Order of two Bloch levels at Z in an orthorhombic lattice with space group P2₁2₁2

A particle in the infinite continuum has H = −∇² + V, with

V = 0.2 C₁ + 0.5 C₂ − 0.5 C₃ − 0.3 C₄
C₁ = cos z
C₂ = cos x cos y
C₃ = cos x sin z
C₄ = sin x sin 2y

The coordinates are the phases bᵢ·r of the cell's reciprocal basis, so ∇² = ∂x² + 0.75∂y² + 1.25∂z², with energies in units of ħ²b₁²/2m. Reciprocal vectors G = (h, j, l) have integer entries, and |G|² = h² + 0.75j² + 1.25l².

At Bloch vector k = (0, 0, 1/2), sector A is even under (x, y, z) → (−x, −y, z), and odd under (−x + π, y + π, −z). Sector B is even under (−x, −y, z) and (−x + π, y + π, −z). Bound their lowest levels, E_A and E_B, and Δ = E_B − E_A.

Bounds are rounded outwards (lower ones down, upper ones up), and each term in a sum's upper bound is rounded up. Percentages, and bounds on Δ for this V, come from the printed numbers.

Term by term V ≥ −(0.2×1 + 0.5×1 + 0.5×1 + 0.3×1) = −1.5, and subdividing the cell proves V ≥ v = −1.04.

Sector A has symmetrized waves of kinetic energy 0.3125, 1.0625, 1.3125, …, of which six are needed.

function | kinetic energy t | mean square
f₁ = sin(z/2) | 0.3125 | 1/2
f₂ = cos x cos(z/2) | 1.3125 | 1/4
f₃ = cos x cos y sin(z/2) | 2.0625 | 1/8
f₄ = sin(3z/2) | 2.8125 | 1/2
f₅ = cos x cos(3z/2) | 3.8125 | 1/4
f₆ = sin x sin 2y sin(z/2) | 4.3125 | 1/8

C₁f₁ = −(1/2) f₁ + (1/2) f₄
C₂f₁ = f₃
C₃f₁ = (1/2) f₂ − (1/2) f₅
C₄f₁ = f₆
Vf₁ = −0.1 f₁ − 0.25 f₂ + 0.5 f₃ + 0.1 f₄ + 0.25 f₅ − 0.3 f₆

So f₁ has energy θ = 0.3125 − 0.1 = 0.2125, and squared couplings (after normalization) w₂ = 0.25²/2 = 0.03125, w₃ = 0.5²/4 = 0.0625, w₄ = 0.1² = 0.01, w₅ = 0.25²/2 = 0.03125 and w₆ = 0.3²/4 = 0.0225. W = V − v is nonnegative with mean 0.94 in f₁, so Cauchy–Schwarz gives W ≥ |Wf₁⟩⟨Wf₁|/⟨f₁, Wf₁⟩ (Aronszajn). This rank-one term lifts the lowest level of −∇² + v from −0.7275 to at least E, for any E between that and the next level, 0.0225, at which Σ w/(t + v − E) ≤ 0.94²/(E + 0.7275) − 0.94. At E = 0.02 the left side is 0.03125/0.2525 + 0.0625/1.0025 + 0.01/1.7525 + 0.03125/2.7525 + 0.0225/3.2525 ≤ 0.124 + 0.063 + 0.006 + 0.012 + 0.007 = 0.212 and the right is at least 0.242, so E_A ≥ 0.02. V averages −0.1 in f₃, so f₁ + u f₃ has energy (0.2125 + 0.25 u + 0.490625 u²)/(1 + 0.25 u²), and u = −0.28 gives E_A ≤ 0.18.

Sector B starts at t = 0.3125, 1.0625, 1.3125, …, of which six are needed.

function | t | mean square
g₁ = cos(z/2) | 0.3125 | 1/2
g₂ = cos x sin(z/2) | 1.3125 | 1/4
g₃ = cos x cos y cos(z/2) | 2.0625 | 1/8
g₄ = cos(3z/2) | 2.8125 | 1/2
g₅ = cos x sin(3z/2) | 3.8125 | 1/4
g₆ = sin x sin 2y cos(z/2) | 4.3125 | 1/8

C₁g₁ = (1/2) g₁ + (1/2) g₄
C₂g₁ = g₃
C₃g₁ = (1/2) g₂ + (1/2) g₅
C₄g₁ = g₆
Vg₁ = 0.1 g₁ − 0.25 g₂ + 0.5 g₃ + 0.1 g₄ − 0.25 g₅ − 0.3 g₆

Here θ = 0.3125 + 0.1 = 0.4125, and w₂ = 0.25²/2 = 0.03125, w₃ = 0.5²/4 = 0.0625, w₄ = 0.1² = 0.01, w₅ = 0.25²/2 = 0.03125 and w₆ = 0.3²/4 = 0.0225. Now W has mean 1.14, and E = 0.02 lies between −0.7275 and 0.0225. The sum is 0.03125/0.2525 + 0.0625/1.0025 + 0.01/1.7525 + 0.03125/2.7525 + 0.0225/3.2525 ≤ 0.124 + 0.063 + 0.006 + 0.012 + 0.007 = 0.212, against 1.14²/0.7475 − 1.14 ≥ 0.598, so E_B ≥ 0.02. V averages 0.1 in g₃, so g₁ + u g₃ has energy (0.4125 + 0.25 u + 0.540625 u²)/(1 + 0.25 u²), and u = −0.28 gives E_B ≤ 0.38.

So far −0.16 ≤ Δ ≤ 0.36, which leaves the order open. Now let P project on a sector's n functions of least kinetic energy, listed above or not. Ritz's upper bound ignores the rest. Schur's lower bound keeps the couplings to them, but lowers V to −1.04 among them. Aronszajn's lowers W = V + 1.04 ≥ 0 to WP(PWP)⁻¹PW, and also bounds the second level, which Temple's inequality needs.

sector | n | Ritz (upper) | Schur | Aronszajn | Temple | (upper − best lower)/splitting | time
A | 1 | 0.22 | 0.00 | 0.02 | no bound | 111% | 4 ms
A | 3 | 0.186 | 0.090 | 0.100 | 0.000 | 48% | 4 ms
A | 7 | 0.148 | 0.125 | 0.126 | 0.069 | 12% | 5 ms
A | 16 | 0.13104 | 0.13064 | 0.13065 | 0.12800 | 0.22% | 5 ms
A | 36 | 0.130730 | 0.130695 | 0.130696 | 0.130322 | 0.019% | 9 ms
A | 81 | 0.13069866 | 0.13069859 | 0.13069859 | 0.13069731 | 3.9×10⁻⁵% | 19 ms
B | 1 | 0.42 | 0.02 | 0.02 | no bound | 222% | 4 ms
B | 3 | 0.38 | 0.24 | 0.26 | 0.01 | 67% | 4 ms
B | 7 | 0.325 | 0.305 | 0.306 | 0.206 | 11% | 4 ms
B | 16 | 0.31130 | 0.31065 | 0.31066 | 0.30302 | 0.36% | 5 ms
B | 36 | 0.310770 | 0.310734 | 0.310734 | 0.310035 | 0.020% | 8 ms
B | 81 | 0.31073772 | 0.31073765 | 0.31073765 | 0.31073537 | 3.9×10⁻⁵% | 19 ms

Hence 0.18003899 ≤ Δ ≤ 0.18003913, and A is lower. Among all the levels at this k (uncertified), E_A is band 1 and E_B is band 2.

First-order perturbation theory gives Δ = 0.2. Second order gives 0.2125 − 0.03125/1 − 0.0625/1.75 − 0.01/2.5 − 0.03125/3.5 − 0.0225/4 ≈ 0.1270 for A, which is provably too low, by about 2.1% of |Δ|. For B it gives 0.4125 − 0.03125/1 − 0.0625/1.75 − 0.01/2.5 − 0.03125/3.5 − 0.0225/4 ≈ 0.3270, which is provably too high, by about 9.0% of |Δ|.

By Hellmann–Feynman, ⟨C⟩ is a level's slope in that term's amplitude. The means in the converged states are uncertified, and the last column is proved.

term | mean in f₁ | in state A | in g₁ | in state B | Δ without the term
C₁ | −1/2 | −0.51 | 1/2 | 0.38 | [−0.000001, 0.000001]
C₂ | 0 | −0.15 | 0 | −0.18 | [0.185, 0.186]
C₃ | 0 | 0.15 | 0 | 0.22 | [0.199, 0.200]
C₄ | 0 | 0.04 | 0 | 0.03 | [0.179, 0.180]